Bounds on He₄⁶⁺ (line with spacings R, 2R and R, R = 1.25 bohr) carried over from other molecules

Two electrons move in the continuum around fixed nuclei: He(1), He(2), He(3) and He(4) lie on a line in that order, with spacings R, 2R and R, where R = 1.25. In atomic units Ĥ = h₁ + h₂ + 1/r₁₂, with h = −∇²/2 − 2/r_He(1) − 2/r_He(2) − 2/r_He(3) − 2/r_He(4). Energies omit the nuclear repulsion, 2·4/1.25 + 4/2.5 + 2·4/3.75 + 4/5 ≈ 10.933. The point group is D∞h, of whose rotations about the z axis only multiples of 45° are used to sort the states. How well do certified results for other charges and sizes bound the energy E of its lowest singlet and triplet, with no new integral?

Bounds are rounded outwards (lower ones down, upper ones up), with L/κ and its weighted sum rounded down. Percentages come from the printed numbers.

Let another molecule have the certified lower bound L, and fit on some of these centres when enlarged κ times. Scaling gives κT − ΣZ/r + 1/r₁₂ ≥ L/κ with its charges Z, where T is the kinetic energy. Averaging over equivalent placings shares those charges out. From a library of solved molecules of comparable charge and size, a linear program picks some, with weights w that use no more repulsion than Ĥ has (Σw ≤ 1), and leave a share t = 1 − Σwκ ≥ 0 of T. If charges totalling z are still missing, they and tT are bounded like a hydrogenic atom, which costs z²/t for singlets and 5z²/(8t) for triplets. Then E is at least Σ wL/κ less that cost. Each row names a molecule, its charges and the centres that it is put on, and κ is the first two centres' distance here over that in the molecule (rounded up if irrational).

singlets of diatomics | L | κ | Z at He(1) | Z at He(2) | L/κ | w
Li₂⁴⁺ (3, 3) on He(1), He(2) | −11.539 | 1.25/2 = 0.625 | 1.5 | 1.5 | −18.463 | 0.2
Be₂⁶⁺ (4, 4) on He(1), He(2) | −20.757 | 1.25/1.5 = 5/6 | 2 | 2 | −24.909 | 0.6
B₂⁸⁺ (5, 5) on He(1), He(3) | −29.508 | 3.75/2 = 1.875 | 2.5 | 2.5 | −15.738 | 0.2
weighted sum |  | 1 | 2 | 2 | −21.7856 | 1

No charge is missing, so E ≥ −21.7856.

singlets of up to three centres | L | κ | Z at He(1) | Z at He(2) | L/κ | w
BeLiH⁶⁺ (4, 1, 3) on He(1), He(2), He(3) | −17.704 | 1.25/1 = 1.25 | 2 | 2 | −14.164 | 3/7
Li₂⁴⁺ (3, 3) on He(1), He(2) | −11.539 | 1.25/2 = 0.625 | 1.5 | 1.5 | −18.463 | 2/7
B₂⁸⁺ (5, 5) on He(1), He(2) | −32.327 | 1.25/1.25 = 1 | 2.5 | 2.5 | −32.327 | 2/7
weighted sum |  | 1 | 2 | 2 | −20.5818 | 1

No charge is missing, so E ≥ −20.5818.

singlets of up to four centres | L | κ | Z at He(1) | Z at He(2) | L/κ | w
Li₃He⁹⁺ (3, 3, 2, 3) on He(1), He(2), He(3), He(4) | −18.365 | 1.25/1 = 1.25 | 3 | 2.5 | −14.692 | 4/35
Li₃He⁹⁺ (3, 3, 3, 2) on He(1), He(2), He(3), He(4) | −18.721 | 1.25/1 = 1.25 | 2.5 | 3 | −14.977 | 4/35
Li₄¹⁰⁺ (3, 3, 3, 3) on He(1), He(2), He(3), He(4) | −23.162 | 1.25/0.8 = 1.5625 | 3 | 3 | −14.824 | 16/35
weighted sum |  | 1 | 2 | 2 | −10.1675 | 24/35

No charge is missing, so E ≥ −10.1675. From above, the library's best singlet trial function for this shape, that of Li₄¹⁰⁺ (3, 3, 3, 3) on He(1), He(2), He(3), He(4), with κ = 1.5625, has T ≤ 9.594, 1/r₁₂ ≤ 0.489 and Σ1/r ≥ 2.402 at He(1)/He(4) and 3.138 at He(2)/He(3), so E ≤ 9.594/1.5625² + (0.489 − 4·2.402 − 4·3.138)/1.5625 ≤ −9.939.

triplets of diatomics | L | κ | Z at He(1) | Z at He(2) | L/κ | w
Li₂⁴⁺ (3, 3) on He(1), He(2) | −11.508 | 1.25/2 = 0.625 | 1.5 | 1.5 | −18.413 | 0.5
B₂⁸⁺ (5, 5) on He(1), He(2) | −34.001 | 1.25/1 = 1.25 | 2.5 | 2.5 | −27.201 | 0.4
B₂⁸⁺ (5, 5) on He(1), He(3) | −29.508 | 3.75/2 = 1.875 | 2.5 | 2.5 | −15.738 | 0.1
weighted sum |  | 1 | 2 | 2 | −21.6607 | 1

No charge is missing, so E ≥ −21.6607.

triplets of up to three centres | L | κ | Z at He(1) | Z at He(2) | L/κ | w
Li₂He⁶⁺ (3, 2, 3) on He(1), He(2), He(3) | −13.885 | 1.25/1 = 1.25 | 1.5 | 2.5 | −11.108 | 4/9
LiHe³⁺ (3, 2) on He(1), He(2) | −8.111 | 1.25/2.5 = 0.5 | 1.5 | 1 | −16.222 | 2/9
CBe⁸⁺ (6, 4) on He(1), He(2) | −33.279 | 1.25/1.25 = 1 | 3 | 2 | −33.279 | 1/3
weighted sum |  | 1 | 2 | 2 | −19.6348 | 1

No charge is missing, so E ≥ −19.6348.

triplets of up to four centres | L | κ | Z at He(1) | Z at He(2) | L/κ | w
Li₃He⁹⁺ (3, 3, 2, 3) on He(1), He(2), He(3), He(4) | −18.131 | 1.25/1 = 1.25 | 3 | 2.5 | −14.505 | 4/35
Li₃He⁹⁺ (3, 3, 3, 2) on He(1), He(2), He(3), He(4) | −18.692 | 1.25/1 = 1.25 | 2.5 | 3 | −14.954 | 4/35
Li₄¹⁰⁺ (3, 3, 3, 3) on He(1), He(2), He(3), He(4) | −23.150 | 1.25/0.8 = 1.5625 | 3 | 3 | −14.816 | 16/35
weighted sum |  | 1 | 2 | 2 | −10.1398 | 24/35

No charge is missing, so E ≥ −10.1398. From above, the library's best triplet trial function for this shape, that of Li₄¹⁰⁺ (3, 3, 3, 3) on He(1), He(2), He(3), He(4), with κ = 1.5625, has T ≤ 9.680, 1/r₁₂ ≤ 0.475 and Σ1/r ≥ 2.416 at He(1)/He(4) and 3.134 at He(2)/He(3), so E ≤ 9.680/1.5625² + (0.475 − 4·2.416 − 4·3.134)/1.5625 ≤ −9.939.

Solving this system directly shows the losses. In brackets is each bound's distance from the direct upper bound, relative to the ionization energy (the ion's ground energy, from a separate trial function, less this level's upper bound: −5.151 + 9.948 = 4.797 for ¹Σg⁺, −5.151 + 9.946 = 4.795 for ³Σu⁺):

spin | direct enclosure | direct, without electron repulsion | carried lower bounds | carried upper bound
singlet | [−9.9487632, −9.9487300] | −10.304 (7.4%) | −21.7856 (247%), −20.5818 (222%), −10.1675 (4.6%) | −9.939 (0.20%)
triplet | [−9.9463264, −9.9463107] | −10.255 (6.4%) | −21.6607 (244%), −19.6348 (202%), −10.1398 (4.0%) | −9.939 (0.15%)